Raising a lower bound with cutting planes, one fixed square at a time: 4 electrons in 3 orbitals of ScF(CN)₂ with its C5–N6 bond stretched to 3.05 Å

ScF(CN)₂, trigonal planar at the metal, with its C5–N6 bond stretched from 1.17 to 3.05 Å. Bond lengths in Å: Sc–C5 2.10. We keep 4 electrons in 3 localized RHF/def2-SVP orbitals, and freeze the other 52. Filled in the mean field: 1 = σ(Sc–C5), 2 = π(C5–N6). Empty: 3 = π*(C5–N6).

Let a_p and b_p remove an up and a down electron from orbital p, and E_pq = a_p†a_q + b_p†b_q. Then H = Σ h_pq E_pq + ½ Σ (pq|rs) (E_pq E_rs − δ_qr E_ps) is defined by these rounded integrals, with h_pq = h_qp and (pq|rs) = (qp|rs) = (rs|pq). Any others are set to zero. That can drop small repulsion integrals, apart from their mean field, which we add to h. With that and the rounding, this H is only a model of the active space. Energies are in millihartree.
h11 = −1741, h22 = −1161, h33 = −1363, h12 = −1, h23 = −96
(11|11) = 647, (11|22) = 196, (11|33) = 469, (22|22) = 504, (22|33) = 277, (33|33) = 514
(12|12) = 8, (13|13) = 46, (23|23) = 105
(11|23) = 119, (22|23) = −124, (33|23) = 94
(12|13) = 19

E₀ is the lowest energy of this finite-basis H for N↑ = 2 up and N↓ = 2 down electrons. Write u_p = a_p†a_p and d_p = b_p†b_p for the occupations. ⟨H⟩ is linear in the moments, the expectation values of normal-ordered products, which make up the reduced density matrices (RDMs). As H is real, we can take the state to be real, so that a product and its adjoint have the same moment. We also average every state over exchanging up and down, so that ⟨d1⟩ = ⟨u1⟩ and so on. Minimizing ⟨H⟩ over all values of the moments that meet a chosen set of necessary conditions is a semidefinite program, and gives a lower bound (the variational 2-RDM method, or bootstrap).

The N-representability conditions that we impose are:
- Sum rules: ⟨(N↑ − 2)X⟩ = ⟨(N↓ − 2)X⟩ = 0, where X is 1, a_p†a_q or b_p†b_q.
- Box bounds: a product of occupations has a moment between 0 and 1, and any other moment is within ±0.5.
- ⟨A†A⟩ ≥ 0 for each single operator A that is a product of one or two creators or annihilators.
- The square O†O has ⟨O†O⟩ ≥ 0 for every real combination O of the operators in a chosen basis, so that their moment matrix ⟨A†B⟩ is positive semidefinite. It has a block for each way of changing N↑ and N↓, up to exchanging them: a†a (with b†b and 1), a†b, aa, ba, a†a†, a†b†, a and a†. Complete blocks give the P (pair), Q (hole pair) and G (particle–hole) conditions. With only two holes, Q alone would already be exact.

This H is small enough to diagonalize, so we do that first. To make a trial state, we take the main kets of the exact lowest state, and optimize and round their amplitudes. This trial state, which we don't normalize, gives an upper bound. In its kets, pq creates the singlet pair a_p†b_q† + a_q†b_p†, and pp creates a_p†b_p†.
ψ = 100|11 22⟩ − 41|11 33⟩ + 39|11 23⟩ − 3|22 33⟩
Its energy is U ≈ −3930.424, and its correlation energy, counted from its first ket, is 45. The orbitals hold 2.00, 1.57 and 0.44 electrons, each rounded separately. By the gap we mean U minus the lower bound, and by a gain or loss a rise or fall of the lower bound. We also solve with complete blocks beforehand, and use that bound and E₀ to judge our progress and decide when to stop.

We start with the operators that act on a single orbital:
Complete blocks: a, a†
Block a†a: 1, u1, u2, u3, d1, d2, d3
Block a†b: a1†b1, a2†b2, a3†b3
Block ba: b1a1, b2a2, b3a3
Block a†b†: a1†b1†, a2†b2†, a3†b3†
The bound is then −4668.

Instead of enlarging the basis, we now add cutting planes: single conditions ⟨O†O⟩ ≥ 0, in which O has up to 4 terms with fixed coefficients. The most violated cut on a few operators is the lowest eigenvector of their moment matrix at the minimizer. We also try 1 − θ times that matrix plus θ times the trial state's, which favours an O that nearly annihilates ψ. The eigenvectors are scaled and rounded to integers.

If the square averages to −v at the minimizer and to s in ψ, then moving the minimizer a fraction v/(v + s) of the way to ψ satisfies the cut. So its gain has the ceiling gap × v/(v + s). At each step we search all the operators, in the basis or not, for small sets that give a violated cut, and shortlist up to ten by cheap estimates that use ψ. We make their cuts for θ = 0, 0.5, 0.8 and 0.95, and discard any that the minimizer satisfies. We try the rest by solving again, and keep the best. Those that we show or work through are picked afterwards: the winner, and a random sample that favours cuts from the same set. Choices are made before rounding, and ties or very near ties are broken arbitrarily. Gains, losses and computed bounds follow from the rounded gaps, so a very small gain or loss shows as zero. Moments, matrix entries, weights and other diagnostics are each rounded from unrounded values, so they can disagree in the last digits, or show as zero when small. Numbers are computed in floating point unless they are called proved. Proved bounds are rounded outwards, and the windows between them come from the printed numbers, as do percentages. By the minimizer we mean the optimal moments, taken near their analytic centre if they aren't unique.

The dual solution is a certificate: it writes ⟨H⟩ as the bound plus nonnegative terms, such as weighted squares. A term's slack is its value in ψ, so the slacks add up to the gap and show where the bound, or ψ, falls short. In a tight certificate, an operator's square can therefore have a large weight only if the operator nearly annihilates ψ. A certificate's split into squares isn't unique, so squares that we quote in different places can come from different splits.

Step 1. The gap is 738. We try 14 cuts, and show 5.
Slack in each block or other part of the certificate, leaving out any that rounds to zero: box bounds 660, single operators 10, a†a 1, a†b 44, ba 1, a†b† 22.
Terms with most slack, taking at most one from each block: 484(0.5 + ⟨d1a2†a3⟩) has 318; 384(0.5 + ⟨d3a2†a3⟩) has 150; 488(0.5 − ⟨d2a2†a3⟩) has 115.
The minimizer has ⟨d1a2†a3⟩ = −0.5 (0.16 in ψ; coefficient 476 in ⟨H⟩, counting every term with this moment). For A = a2†b1† and B = a3†b1†,
⟨A†A⟩ = 1 − ⟨u1⟩ − ⟨u2⟩ + ⟨u1d2⟩ = 0
⟨A†B⟩ = −⟨a2†a3⟩ + ⟨d1a2†a3⟩ = −0.25, ⟨B†B⟩ = 1 − ⟨u1⟩ − ⟨u3⟩ + ⟨u1d3⟩ = 0.01
In ψ, these entries are 0; 0, 0.
θ | O | ⟨O†O⟩ | in ψ | ceiling | gain
0 | A + B | −0.49 | 0 | 738 | 210
0.8 | 3 u2 − 2 u1 − 2 b2†b3 − b3†b2 | −10 | 0.4 | 710 | 276
0.95 | a1†b2 − a1†b3 | −0.49 | 0.001 | 736 | 167
0.5 | a1†b2† + a1†b3† | −0.49 | 0 | 738 | 210
0.5 | 2 a2†b2† − a2†b3† − a3†b2† | −6.0 | <0.01 | 738 | 596
We keep the square of 2 a2†b2† − a2†b3† − a3†b2†. To see why a3†b2† and a2†b2† go together, note that a3†b2†|11 23⟩ = −a2†b2†|11 33⟩. These kets have amplitudes 39 and −41 in ψ, so they cancel in a3†b2† − 0.95 a2†b2†. Its square averages to less than 0.0001 in ψ, against 0.10 for a3†b2† alone.

Step 2. The gap is 141.8. We try 15 cuts, and show 5.
The minimizer has ⟨a1†b2†b1a3⟩ = −0.5 (0.00 in ψ; coefficient 76 in ⟨H⟩) and ⟨a1†b1†b3a2⟩ = −0.5 (0.01 in ψ; coefficient 76 in ⟨H⟩). For A = a1†a3, B = b1†b2, C = a3†a1 and D = b2†b1,
⟨A†A⟩ = ⟨u3⟩ − ⟨u1u3⟩ = 0.00
⟨A†B⟩ = ⟨a1†b2†b1a3⟩ = −0.5, ⟨B†B⟩ = ⟨u2⟩ − ⟨u1u2⟩ = 0.00
⟨A†C⟩ = 0, ⟨B†C⟩ = ⟨a1†b1†b3a2⟩ = −0.5, ⟨C†C⟩ = ⟨u1⟩ − ⟨u1u3⟩ = 0.5
⟨A†D⟩ = ⟨a1†b1†b3a2⟩ = −0.5, ⟨B†D⟩ = 0, ⟨C†D⟩ = ⟨a1†b2†b1a3⟩ = −0.5, ⟨D†D⟩ = ⟨u1⟩ − ⟨u1u2⟩ = 0.50
In ψ, these entries are 0.00; 0, 0.00; 0, 0.008, 0.78; 0.01, 0, 0, 0.22.
θ | O | ⟨O†O⟩ | in ψ | ceiling | gain
0 | 2A + 2B + C + D | −8.0 | 1.1 | 125 | 60.6
0.8 | 4A + 4B + C + D | −24 | 1.1 | 136 | 53.4
0.95 | A + B | −1.0 | <0.01 | 142 | 37.8
0 | 2 a1†a3 + 2 b1†b2 + b2†b1 | −5.5 | 0.25 | 136 | 52.1
0 | 2 a1†b1 − 2 a2†b3 − a3†b3 | −5.6 | 1.0 | 120 | 48.4
We keep the square of 2 a1†a3 + 2 b1†b2 + a3†a1 + b2†b1. Since b1†b2 puts an electron into the nearly full σ(Sc–C5), it nearly annihilates ψ, and its square averages to only 0.0006 there.

Step 3. The gap is 81.2. We try 8 cuts, and show 6.
Slack by part: box bounds 70, cuts 8, a†b† 3.
The minimizer has ⟨d1a2†a3⟩ = −0.50 (0.16 in ψ; coefficient 476 in ⟨H⟩). For A = a1†b2† and B = a1†b3†,
⟨A†A⟩ = 1 − ⟨u1⟩ − ⟨u2⟩ + ⟨u1d2⟩ = 0
⟨A†B⟩ = −⟨a2†a3⟩ + ⟨d1a2†a3⟩ = −0.75, ⟨B†B⟩ = 1 − ⟨u1⟩ − ⟨u3⟩ + ⟨u1d3⟩ = 0.00
In ψ, these entries are 0; 0, 0.
θ | O | ⟨O†O⟩ | in ψ | ceiling | gain
0 | A + B | −1.5 | 0 | 81 | 60.6
0.5 | 2 a2†b3 + a3†b3 | −1.5 | 1.0 | 49 | 20.5
0.5 | b2a2 − b3a2 + b3a3 | −1.5 | 0.03 | 80 | 29.9
0 | b2a2 − b2a3 + b3a3 | −1.5 | 0.03 | 80 | 29.9
0.5 | 2 b3a3 − b3a2 | −1.5 | 1.0 | 49 | 20.2
0 | 2 b3a3 − b2a3 | −1.5 | 1.0 | 49 | 20.2
We keep the square of a1†b2† + a1†b3†. Since a1†b3† puts an electron into the nearly full σ(Sc–C5), it nearly annihilates ψ, and its square averages to about 0 there.

Step 4. The gap is 20.61. We try 23 cuts, and show 7.
Slack by part: box bounds 7.7, single operators 1.3, a†a 0.4, cuts 8.2, a†b 1.2, a†b† 0.7, a 0.5, a† 0.6.
The minimizer has ⟨a1†b1†b3a2⟩ = −0.5 (0.01 in ψ; coefficient 76 in ⟨H⟩). For A = a1†b1†, B = a2†b3†, C = a3†b2† and D = a3†b3†,
⟨A†A⟩ = 1 − 2⟨u1⟩ + ⟨u1d1⟩ = 0.003
⟨A†B⟩ = ⟨a1†b1†b3a2⟩ = −0.5, ⟨B†B⟩ = 1 − ⟨u2⟩ − ⟨u3⟩ + ⟨u2d3⟩ = 0
⟨A†C⟩ = ⟨a1†b1†b3a2⟩ = −0.5, ⟨B†C⟩ = ⟨a2†b3†b2a3⟩ = 0, ⟨C†C⟩ = 1 − ⟨u2⟩ − ⟨u3⟩ + ⟨u2d3⟩ = 0
⟨A†D⟩ = ⟨a1†b1†b3a3⟩ = −0.05, ⟨B†D⟩ = −⟨a2†a3⟩ + ⟨d3a2†a3⟩ = −0.46, ⟨C†D⟩ = −⟨a2†a3⟩ + ⟨d3a2†a3⟩ = −0.46, ⟨D†D⟩ = 1 − 2⟨u3⟩ + ⟨u3d3⟩ = 0.83
In ψ, these entries are 0.00; 0.008, 0.103; 0.008, 0.103, 0.103; −0.02, −0.265, −0.265, 0.68.
θ | O | ⟨O†O⟩ | in ψ | ceiling | gain
0 | 2A + 2B + 2C + D | −11 | 0.3 | 20.1 | 7.75
0.8 | 4A + 3B + 3C + 2D | −32 | 0.1 | 20.5 | 7.54
0.95 | 5A + 4B + 4C + 3D | −56 | <0.1 | 20.6 | 6.77
0 | a1†a3 + b2†b1 | −0.83 | 0.23 | 16.1 | 6.27
0 | a1†b1† + a2†b3† | −1.0 | 0.12 | 18.4 | 7.57
0.8 | 2 a1†b1† + 2 a2†b3† + a3†b3† | −5.2 | 0.02 | 20.5 | 7.12
0 | a1†b1† + a3†b2† | −1.0 | 0.12 | 18.4 | 7.57
We keep the square of 2 a1†b1† + 2 a2†b3† + 2 a3†b2† + a3†b3†. Note that a2†b3†|11 23⟩ = −a3†b3†|11 22⟩. These kets have amplitudes 39 and 100 in ψ, so they cancel in a2†b3† + 0.39 a3†b3†. Its square averages to 0 in ψ, against 0.10 for a2†b3† alone.

Step 5. The gap is 12.86. We try 23 cuts, and show 6.
Slack by part: single operators 0.7, a†a 0.2, cuts 8.5, a†b 0.8, a†b† 0.5, a 1.0, a† 1.2.
The minimizer has ⟨a1†b1†b3a2⟩ = −0.18 (0.01 in ψ; coefficient 76 in ⟨H⟩). For A = a1†b1† and B = a3†b2†,
⟨A†A⟩ = 1 − 2⟨u1⟩ + ⟨u1d1⟩ = 0.003
⟨A†B⟩ = ⟨a1†b1†b3a2⟩ = −0.185, ⟨B†B⟩ = 1 − ⟨u2⟩ − ⟨u3⟩ + ⟨u2d3⟩ = 0
In ψ, these entries are 0.00; 0.01, 0.10.
θ | O | ⟨O†O⟩ | in ψ | ceiling | gain
0 | A + B | −0.37 | 0.12 | 9.7 | 1.32
0.8 | 2A + B | −0.73 | 0.14 | 10.8 | 1.31
0.8 | 6 a2†b3 + 3 a2†b2 − 2 a3†b2 | −6.0 | 0.34 | 12.2 | 1.81
0.5 | 2 b2a3 + 2 b3a3 + b2a2 | −1.8 | 0.63 | 9.5 | 1.58
0 | a1†b1† + a2†b3† | −0.37 | 0.12 | 9.7 | 1.32
0.8 | 4 a1†b1† + a2†b3† + a3†b2† | −2.9 | 0.55 | 10.8 | 1.31
We keep the square of 6 a2†b3 + 3 a2†b2 − 2 a3†b2. Note that a2†b3|11 33⟩ = −a3†b2|11 22⟩. These kets have amplitudes −41 and 100 in ψ, so they cancel in a2†b3 − 0.41 a3†b2. Its square averages to 0 in ψ, against 0.11 for a2†b3 alone.

Step 6. The gap is 11.05. We try 10 cuts, and show 4.
Terms with most slack: the square of a1†a3 + b1†b2 + 0.5 a3†a1 + 0.5 b2†b1 with weight 30 has 8.1.
The minimizer has ⟨a1†b2†b1a3⟩ = −0.15 (0.00 in ψ; coefficient 76 in ⟨H⟩). For A = a1†b2† and B = a3†b1†,
⟨A†A⟩ = 1 − ⟨u1⟩ − ⟨u2⟩ + ⟨u1d2⟩ = 0
⟨A†B⟩ = ⟨a1†b2†b1a3⟩ = −0.154, ⟨B†B⟩ = 1 − ⟨u1⟩ − ⟨u3⟩ + ⟨u1d3⟩ = 0
In ψ, these entries are 0; 0, 0.
θ | O | ⟨O†O⟩ | in ψ | ceiling | gain
0 | A + B | −0.31 | 0 | 11.1 | 4.04
0.5 | a1†a3 + b1†b2 | −0.30 | 0.001 | 11.0 | 3.99
0.95 | 2 a1†b1 − a2†b3 + a3†b3 | −0.62 | <0.001 | 11.1 | 3.46
0.8 | a1†b3† + a2†b1† | −0.31 | 0 | 11.1 | 4.04
We keep the square of a1†b2† + a3†b1†.

Step 7. The gap is 7.01. We try 16 cuts, and show 6.
Slack by part: cuts 6.4, a†b 0.3, a†b† 0.3.
Terms with most slack: the square of a1†a3 + b1†b2 + 0.5 a3†a1 + 0.5 b2†b1 with weight 20 has 5.3.
The minimizer has ⟨a1†b1†b3a2⟩ = −0.13 (0.01 in ψ; coefficient 76 in ⟨H⟩) and ⟨u3⟩ = 0.33 (0.22 in ψ). For A = a1†b1†, B = a2†b3†, C = a3†b2† and D = a3†b3†,
⟨A†A⟩ = 1 − 2⟨u1⟩ + ⟨u1d1⟩ = 0.00
⟨A†B⟩ = ⟨a1†b1†b3a2⟩ = −0.126, ⟨B†B⟩ = 1 − ⟨u2⟩ − ⟨u3⟩ + ⟨u2d3⟩ = 0.25
⟨A†C⟩ = ⟨a1†b1†b3a2⟩ = −0.126, ⟨B†C⟩ = ⟨a2†b3†b2a3⟩ = 0.25, ⟨C†C⟩ = 1 − ⟨u2⟩ − ⟨u3⟩ + ⟨u2d3⟩ = 0.25
⟨A†D⟩ = ⟨a1†b1†b3a3⟩ = −0.02, ⟨B†D⟩ = −⟨a2†a3⟩ + ⟨d3a2†a3⟩ = −0.29, ⟨C†D⟩ = −⟨a2†a3⟩ + ⟨d3a2†a3⟩ = −0.29, ⟨D†D⟩ = 1 − 2⟨u3⟩ + ⟨u3d3⟩ = 0.42
In ψ, these entries are 0.0006; 0.008, 0.103; 0.008, 0.103, 0.103; −0.0204, −0.265, −0.265, 0.68.
θ | O | ⟨O†O⟩ | in ψ | ceiling | gain
0 | 2A + B + C + D | −0.83 | 0.017 | 6.9 | 4.91
0.8 | 3A + B + C + D | −1.4 | 0.01 | 7.0 | 5.23
0.95 | 11A + 5B + 5C + 4D | −21 | <0.1 | 7.0 | 5.44
0 | 3 a1†b3 − a2†b1 | −0.42 | 0.27 | 4.3 | 3.21
0.8 | 5 a1†b1† + a2†b3† | −1.0 | 0.20 | 5.8 | 4.41
0.95 | 10 a1†b1† + 7 a3†b2† + 3 a3†b3† | −15 | <0.1 | 7.0 | 5.42
We keep the square of 11 a1†b1† + 5 a2†b3† + 5 a3†b2† + 4 a3†b3†. Note that a3†b2†|11 23⟩ = −a3†b3†|11 22⟩. These kets have amplitudes 39 and 100 in ψ, so they cancel in a3†b2† + 0.39 a3†b3†. Its square averages to 0 in ψ, against 0.10 for a3†b2† alone.

Step 8. The gap is 1.566. We try 24 cuts, and show 7.
Terms with most slack: the square of a2†b3 + 0.5 a2†b2 − 0.33 a3†b2 with weight 78 has 0.74; the square of a1†b1 − 0.1 a3†b3 + … with weight 482 has 0.31.
The minimizer has ⟨a2†b3†b2a3⟩ = 0.06 (0.10 in ψ; coefficient 210 in ⟨H⟩) and ⟨u2d3⟩ = 0.06 (0.10 in ψ). For A = b3a3, B = b3a2 and C = b2a3,
⟨A†A⟩ = ⟨u3d3⟩ = 0.12287
⟨A†B⟩ = ⟨d3a2†a3⟩ = −0.0912, ⟨B†B⟩ = ⟨u2d3⟩ = 0.0625
⟨A†C⟩ = ⟨d3a2†a3⟩ = −0.0912, ⟨B†C⟩ = ⟨a2†b3†b2a3⟩ = 0.06117, ⟨C†C⟩ = ⟨u2d3⟩ = 0.0625
In ψ, these entries are 0.1147; −0.10854, 0.1039; −0.10854, 0.1032, 0.1039.
θ | O | ⟨O†O⟩ | in ψ | ceiling | gain
0 | 3A + 2B + 2C | −0.094 | 0.084 | 0.83 | 0.153
0.5 | 5A + 3B + 3C | −0.17 | 0.083 | 1.05 | 0.165
0.8 | 9A + 5B + 5C | −0.28 | 0.11 | 1.12 | 0.093
0.95 | 13A + 7B + 7C | −0.31 | 0.17 | 1.01 | 0.021
0.8 | 9 a1†b3 − 8 a3†b3 + 7 a2†b3 | −2.7 | 0.09 | 1.52 | 0.000
0.8 | 9 a2†b2 + 8 a2†b3 | −0.43 | 0.036 | 1.45 | 0.076
0.5 | 5 a2†b3† − 4 a2†b2† | −0.18 | 0.065 | 1.15 | 0.122
We keep the square of 5 b3a3 + 3 b3a2 + 3 b2a3. Note that b2a3|11 23⟩ = b3a3|11 33⟩. These kets have amplitudes 39 and −41 in ψ, so they cancel in b2a3 + 0.95 b3a3. Its square averages to 0.0012 in ψ, against 0.10 for b2a3 alone.

Step 9. The gap is 1.401. We try 10 cuts, and show 5.
The minimizer has ⟨u1d3⟩ = 0.190 (0.217 in ψ). For A = a1†b3† and B = a3†b1†,
⟨A†A⟩ = 1 − ⟨u1⟩ − ⟨u3⟩ + ⟨u1d3⟩ = 0
⟨A†B⟩ = ⟨a1†b3†b1a3⟩ = −0.0074, ⟨B†B⟩ = 1 − ⟨u1⟩ − ⟨u3⟩ + ⟨u1d3⟩ = 0
In ψ, these entries are 0; 0, 0.
θ | O | ⟨O†O⟩ | in ψ | ceiling | gain
0 | A + B | −0.015 | 0 | 1.40 | 0.319
0.8 | a1†a3 + b1†b3 | −0.011 | 0.0012 | 1.26 | 0.218
0.8 | 4 a1†b3 + 3 a2†b3 − 3 a3†b3 | −0.46 | 0.012 | 1.37 | 0.000
0.5 | 6 b3a3 + 2 b3a2 + 2 b2a3 + b2a2 | −0.10 | 0.034 | 1.05 | 0.075
0.5 | a1†b2† − a2†b1† | −0.013 | 0 | 1.40 | 0.281
We keep the square of a1†b3† + a3†b1†.

Step 10. The gap is 1.082. We try 17 cuts, and show 5.
Terms with most slack: the square of a2†b3 + 0.5 a2†b2 − 0.33 a3†b2 with weight 71 has 0.67; the square of b3a3 + 0.6 b3a2 + 0.6 b2a3 with weight 42 has 0.14.
The minimizer has ⟨u2⟩ = 0.807 (0.783 in ψ) and ⟨a2†a3⟩ = 0.124 (0.156 in ψ; coefficient −384 in ⟨H⟩). For A = a2†b2†, B = a2†b3† and C = a3†b3†,
⟨A†A⟩ = 1 − 2⟨u2⟩ + ⟨u2d2⟩ = 0.1104
⟨A†B⟩ = −⟨a2†a3⟩ + ⟨d2a2†a3⟩ = 0.0967, ⟨B†B⟩ = 1 − ⟨u2⟩ − ⟨u3⟩ + ⟨u2d3⟩ = 0.083
⟨A†C⟩ = ⟨a2†b2†b3a3⟩ = −0.282, ⟨B†C⟩ = −⟨a2†a3⟩ + ⟨d3a2†a3⟩ = −0.221, ⟨C†C⟩ = 1 − 2⟨u3⟩ + ⟨u3d3⟩ = 0.72
In ψ, these entries are 0.11411; 0.10854, 0.10324; −0.2783, −0.26473, 0.6788.
θ | O | ⟨O†O⟩ | in ψ | ceiling | gain
0 | 4A − 2B + C | −0.10 | 0.013 | 0.96 | 0.567
0.5 | 13A − 6B + 3C | −1.0 | <0.01 | 1.08 | 0.571
0 | 7 a2†b2 + 6 a2†b3 | −0.082 | 0.049 | 0.68 | 0.036
0.8 | 13 b3a3 + 6 b3a2 + 3 b2a2 | −0.75 | 0.13 | 0.92 | 0.290
0.95 | 13 b3a3 + 6 b2a3 + 3 b2a2 | −0.75 | 0.13 | 0.92 | 0.290
We keep the square of 13 a2†b2† − 6 a2†b3† + 3 a3†b3†.

Step 11. The gap is 0.511. We try 21 cuts, and show 5.
Slack by part: cuts 0.35, a†b† 0.11, a† 0.05.
The minimizer has ⟨a2†b3†b2a3⟩ = 0.090 (0.103 in ψ; coefficient 210 in ⟨H⟩) and ⟨u2d3⟩ = 0.092 (0.104 in ψ). For A = b3a2, B = b2a3 and C = b2a2,
⟨A†A⟩ = ⟨u2d3⟩ = 0.0918
⟨A†B⟩ = ⟨a2†b3†b2a3⟩ = 0.09034, ⟨B†B⟩ = ⟨u2d3⟩ = 0.0918
⟨A†C⟩ = ⟨d2a2†a3⟩ = 0.25447, ⟨B†C⟩ = ⟨d2a2†a3⟩ = 0.25447, ⟨C†C⟩ = ⟨u2d2⟩ = 0.6983
In ψ, these entries are 0.10386; 0.10324, 0.1039; 0.26473, 0.26473, 0.6794.
θ | O | ⟨O†O⟩ | in ψ | ceiling | gain
0 | 4A + 4B − 3C | −0.10 | 0.035 | 0.38 | 0.031
0.8 | 9A + 9B − 7C | −0.40 | 0.13 | 0.39 | 0.024
0.95 | 12 a3†b3 − 11 a2†b3 − 10 a1†b3 | −4.7 | 0.08 | 0.50 | 0.000
0.5 | 9 a2†b3† − 8 a2†b2† | −0.16 | 0.036 | 0.42 | 0.028
0.5 | 9 a3†b2† − 8 a2†b2† | −0.16 | 0.036 | 0.42 | 0.028
We keep the square of 4 b3a2 + 4 b2a3 − 3 b2a2.

Step 12, showing only what we keep:
step | gap | θ | O | ⟨O†O⟩ | in ψ | ceiling | gain
12 | 0.480 | 0 | 8 a1†b1† − a2†b3† | −0.0050 | 0.015 | 0.120 | 0.010

With 12 cuts, the bound is −3930.894 and the gap is 0.470. We stop here, because our limited search finds no candidate that gains much, though a wider one might. These are the cuts' weights in the final certificate, and what each is now worth:
step | gain when added | weight now | loss if removed now
1 | 596 | 69 | 34.6
2 | 60.6 | 0 | 0.000
3 | 60.6 | 129 | 40.4
4 | 7.75 | 0 | 0.000
5 | 1.81 | 0 | 0.000
6 | 4.04 | 38 | 8.63
7 | 5.44 | 0.51 | 3.65
8 | 0.165 | 2.6 | 0.614
9 | 0.319 | 38 | 0.375
10 | 0.571 | 1.0 | 0.612
11 | 0.031 | 0 | 0.000
12 | 0.010 | 2.2 | 0.010
Putting the cuts' terms into the basis instead (13 more operators), so that the solver can choose the coefficients, leaves a gap of 0.015.

For comparison, we can always take the most violated cut that we find, with θ = 0. That gives these cuts and gaps: a1†b1† − a2†b2† + a2†b3† + a3†b2† → 556; a1†b1† + a2†b2† − a2†b3† − a3†b2† → 295.5; a1†b2† + a1†b3† + a2†b1† + a3†b1† → 219.5; a1†b2† + a1†b3† − a2†b1† − a3†b1† → 207.5; 2 a2†b2† − 2 a3†b3† − a2†b3† − a3†b2† → 166.9; 3 a2†b2† − a2†b3† − a3†b2† → 18.37; a2†b3† + a3†b2† + a3†b3† → 17.46; 3 a2†b2† − 2 a2†b3† − 2 a3†b2† → 9.32; 2 a1†b1† + a2†b3† + a3†b2† + a3†b3† → 9.00; 2 a1†b1† − 2 a2†b2† + a2†b3† + a3†b2† → 5.83. After as many cuts, the search above had 0.511.

Completing every block, which gives all of P, Q and G, would leave a gap of 0.015. Adding the T1 and T2 conditions as well, ⟨O†O + OO†⟩ ≥ 0 for every cubic O, would leave 0.015.

For a proof in whole numbers, we take the conditions that we chose, and leave out operators or split blocks wherever that loses little. We then search for whole numbers near their sum-of-squares certificate for 400⟨H⟩, by lattice reduction and simulated annealing, having found nothing good enough for 10⟨H⟩, 20⟨H⟩, 40⟨H⟩ or 100⟨H⟩. Each Gram matrix Z below is given by its lower triangle. It is positive semidefinite, since in Gaussian elimination every pivot is positive, and so Σ Z_AB ⟨A†B⟩ ≥ 0.

a1†b1: 113246
a3†b3: −4431 1657
a2†b2: −3200 1611 1580
Pivots: 113246, 1484, 1.6

a1†b1†: 239244
a2†b2†: 3200 75908
a3†b3†: 12328 31782 13812
Pivots: 239244, 75865, 0.20

a1†: 9973
a2†: 800 65
Pivots: 9973, 0.83

Single squares, with |O|² = O†O: 1247|5 b3a3 + 3 b3a2 + 3 b2a3|² + 58212|a1†b2† + a1†b3†|² + 28938|2 a2†b2† − a2†b3† − a3†b2†|² + 15200|a1†b2† + a3†b1†|² + 138|11 a1†b1† + 5 a2†b3† + 5 a3†b2† + 4 a3†b3†|² + 13969|a1†b3† + a3†b1†|² + 262|13 a2†b2† − 6 a2†b3† + 3 a3†b3†|²
Sum rules: (N↑ − 2)(−401535 + 175600 u1 − 25200 u2 + 160000 a2†a3 + 162800 u3 + 116146 d1 − 32758 d2 + 73972 b2†b3 + 157704 d3)
Subtract the averages of all these from 400⟨H⟩. For example, these coefficients of 400⟨H⟩ split as follows:
⟨a2†a3⟩: −153600 = 154344 (single squares) − 307944 (sum rules)
⟨u1a2†a3⟩: 160000 = 160000 (sum rules)
⟨d1a2†a3⟩: 190400 = 116424 (single squares) + 73972 (sum rules) + 4 (remainder)
⟨d2a2†a3⟩: −198400 = −272376 (single squares) + 73972 (sum rules) + 4 (remainder)
⟨a2†b3†b2a3⟩: 84000 = −3222 (a†b) + 87222 (single squares)
⟨a2†b2†b3a3⟩: 84000 = 20436 (single squares) + 63564 (a†b†)
⟨d3a2†a3⟩: 150400 = 76428 (single squares) + 73972 (sum rules)
The remainder is −1572336 − 42⟨u1d1⟩ + 4⟨d1a2†a3⟩ + 4⟨d2a2†a3⟩ + 40⟨a1†b1†b3a2⟩, which by the box bounds is at least −1572402.
So E₀ ≥ −1572402/400. The computed bound was −3930.894, so this shorter proof gives up 0.111.

With the trial state, we have proved −3931.005 ≤ E₀ ≤ −3930.423, a window of 0.582, or 1.3% of ψ's correlation energy. Our earlier diagonalization gave E₀ ≈ −3930.439, so the lower bound is off by 0.566 and the upper by 0.016.